Frustrating spins 1 on a 9-site fragment of the face-centred cubic lattice

All 9 sites have spin s = 1. H = Σ J Sᵢ·Sⱼ over 18 bonds:
J = 1 on 1–2, 1–3, 1–4, 2–6, 2–8, 3–7, 3–8, 4–8, 5–9, 6–9, 7–9, 8–9
J = x on 2–4, 3–4, 5–6, 5–7, 6–8, 7–8
As x rises from 0, bound the first point x* at which the ground state's total spin changes.

Bounds are rounded outwards (lower ones down, upper ones up), and the intercepts and slopes of the states' lines are rounded up. Percentages come from the printed bounds.

Write H = A + xB. For x ≤ 0, Lieb–Mattis applies to the sublattices {1,5,6,7,8} and {2,3,4,9}, of spins 5×1 = 5 and 4×1 = 4, so S = 1. Let E be the lowest energy with S = 1, and F that of the other 9 sectors. Certified diagonalization (0.5 s) gives, at x = 0:
S | multiplets | energy ≥ | slope ⟨B⟩ ≤
0 | 232 | −14.140 | 2.940
1 | 603 | −15.228 | 5.607
2 | 750 | −14.388 | 5.399
3 | 672 | −12.946 | 5.296
4 | 468 | −10.777 | 5.306
The 5 sectors left out have energy ≥ −7.814.

Split B into solvable pieces, with S(…) summing spins:
  S(5,8)·S(6,7) ≥ −2×(2 + 1) = −6
  S₄·S(2,3) ≥ −1×(2 + 1) = −3
So B ≥ −6 − 3 = −9. By Weyl, F ≥ −14.388 − 9x while E's state at x = 0 gives E ≤ −15.227 + 5.607x, so x* ≥ 0.839/14.607 ≥ 0.0574.

E and F are concave, so they lie above their chords and below their states' lines ⟨A⟩ + x⟨B⟩. The spin holds while one of E's lines is under F's chords, and has changed once one of F's lines is under E's chords. A coarse scan first finds the spin changed at x = 0.5, so start there.
x = 0.5: E ≥ −12.69 with line −14.27 + 3.163x, and F ≥ −12.905 (S = 0) with line −13.804 + 1.8x.
  −15.227 + 5.607x minus F's chord is −0.839 at 0 and 0.4815 at 0.5, so x* ≥ 0.5×0.839/1.3205 ≥ 0.31.
  −13.804 + 1.8x minus E's chord is 1.424 at 0 and −0.214 at 0.5, so x* ≤ 0.5×1.424/1.638 ≤ 0.44.
x = 0.4: E ≥ −13.098 with line −14.976 + 4.698x, and F ≥ −13.106 (S = 0) with line −13.974 + 2.174x.
  −14.976 + 4.698x minus F's chord is −0.588 at 0 and 0.0092 at 0.4, so x* ≥ 0.4×0.588/0.5972 ≥ 0.3938.
  −13.974 + 2.174x minus E's chord is 1.254 at 0 and −0.0064 at 0.4, so x* ≤ 0.4×1.254/1.2604 ≤ 0.3980.
x = 0.395: E ≥ −13.121 with line −14.9911 + 4.7349x, and F ≥ −13.1163 (S = 0) with line −13.9801 + 2.1871x.
  [0, 0.395] is safe: at worst, at 0.395, −13.120 < −13.117.
  −14.9911 + 4.7349x minus F's chord is −0.0045145 at 0.395 and 0.00886 at 0.4, so x* ≥ 0.395 + 0.005×0.0045145/0.0133745 ≥ 0.3966.
  −13.9801 + 2.1871x minus E's chord is 0.0048045 at 0.395 and −0.00726 at 0.4, so x* ≤ 0.395 + 0.005×0.0048045/0.0120645 ≤ 0.3970.

So 0.3966 ≤ x* ≤ 0.3970. The width is 0.10% of the lower end, and Weyl's bound reached 14% of that end. To first order in x, S = 0 would cross at (−14.14 + 15.228)/(5.607 − 2.94) ≈ 0.408. Classical spins start to cant near 0.345. Further diagonalization finds a ground state with S = 0 at x = 0.398, 0.5, 1, 1.5 and 2; S = 1 at x = 3, 5 and 10.